Γ₈⊗t₂ Jahn–Teller model: lowest level of a sector

An electronic quartet is coupled to three degenerate vibrations aᵢ through Hermitian 4×4 matrices with ΓᵢΓₖ + ΓₖΓᵢ = 2δᵢₖ. Their number of quanta, N = Σaᵢ†aᵢ, has no cut-off, and in units of one quantum
H = N + 0.4ΣᵢΓᵢ(aᵢ + aᵢ†).
Enclose the lowest energy E among the states that H connects to a state with no quanta.

Bounds, which may include a small safety margin, are rounded outwards (lower ones down, upper ones up). Gaps, misses and percentage errors come from the printed numbers.

With A = ΣΓᵢaᵢ, anticommutation gives AA† + A†A = 2N + 3. So repeated A† generates a chain from N = 0, along which A†A takes the values 0, 3, 2, 5, 4, …. In this chain d(n) = ⟨n|H|n⟩ and β(n) = ⟨n−1|H|n⟩², counting sites from 0.
d(2j) = 2j, β(2j) = 0.16(2j).
d(2j+1) = 2j + 1, β(2j+1) = 0.16(2j+3).
Thus d = 0, 1, 2, 3, 4, 5, 6, 7, … and β = 0, 0.48, 0.32, 0.8, 0.64, 1.12, 0.96, 1.44, ….

For any weight q > 0, a link can lower the energy by at most qψ(n)² + (β/q)ψ(n−1)², by a completed square. So H ≥ diag R, with R(n) = d(n) − q(n) − β(n+1)/q(n+1) and q(0) = 0. The weights q(2j) = 2j and q(2j+1) = 0.4(2j+3) give
R(2j) = 2j − 2j − 0.4 = −0.4,
R(2j+1) = 2j + 1 − 0.4(2j+3) − 0.16 = 1.2j − 0.36.
So R = −0.4, −0.36, −0.4, 0.84, −0.4, … and E ≥ R(0) = −0.4.

Now keep sites 0 to 3 exact. For the tail, q(2j) = 0.8(2j) and q(2j+1) = 0.625(2j+3) give
R(2j) = 2j − 0.8(2j) − 0.256 = 0.4j − 0.256,
R(2j+1) = 2j + 1 − 0.625(2j+3) − 0.2 = 0.75j − 1.075.
Beyond site 3, R(n) ≥ R(5) = 0.425 ≥ x = −0.389, so there the pivots of H − x, eliminated inwards by p(n) = d(n) − x − β(n+1)/p(n+1), are at least q(n). From q(4) = 3.2, rounding down:
p(3): 3.389 − 0.64/3.2 → 3.189
p(2): 2.389 − 0.8/3.189 → 2.138
p(1): 1.389 − 0.32/2.138 → 1.239
p(0): 0.389 − 0.48/1.239 → 0.001
All are positive, so E ≥ −0.389. The state ψ = (20, −11, 3, −1) has Σψ² = 531 and Σdψ² = 121 + 18 + 3 = 142, and the links subtract 2(220√0.48 + 33√0.32 + 3√0.8) ≥ 347.54, so ⟨H⟩ ≤ (142 − 347.54)/531 ≤ −0.387.

The coupling lowers the level by S = d(0) − E ≈ 0.388. Each row is a separate certificate, whose pivots keep more digits than the worked ones.
last site kept | lower (pivots) | upper (chain cut there) | gap/S | time
1 | −0.401 | −0.354 | 0.12 | 4 ms
2 | −0.3879 | −0.3840 | 0.010 | 4 ms
3 | −0.38774 | −0.38748 | 6.7e-4 | 3 ms
4 | −0.387674 | −0.387662 | 3.1e-5 | 3 ms
5 | −0.38767164 | −0.38767126 | 9.8e-7 | 3 ms
6 | −0.387671551 | −0.387671538 | 3.4e-8 | 5 ms

The bound −0.4 misses by 3.2% of S, of which 89% is ⟨R⟩ − R(0) and 11% the dropped squares. Uncertified, ⟨N⟩ ≈ 0.271.

Second-order perturbation theory about site 0 gives 0 − 0.48/1 ≈ −0.480, which is too low by 24% of S. Fourth order adds (0.48/1²)(0.48/1 − 0.32/2) ≈ 0.154, and the sum, −0.326, is too high by 16% of S.

With the couplings scaled by λ, new round weights, and the miss and S taken from each row's upper bound:
λ | bound from the least R | E | its miss/S
0.25 | −0.03125 | [−0.02943, −0.02942] | 6.2%
0.5 | −0.1250 | [−0.1119, −0.1118] | 12%
1.5 | −0.860 | [−0.755, −0.754] | 14%
2 | −1.2800 | [−1.1823, −1.1822] | 8.3%
3 | −2.315 | [−2.194, −2.193] | 5.6%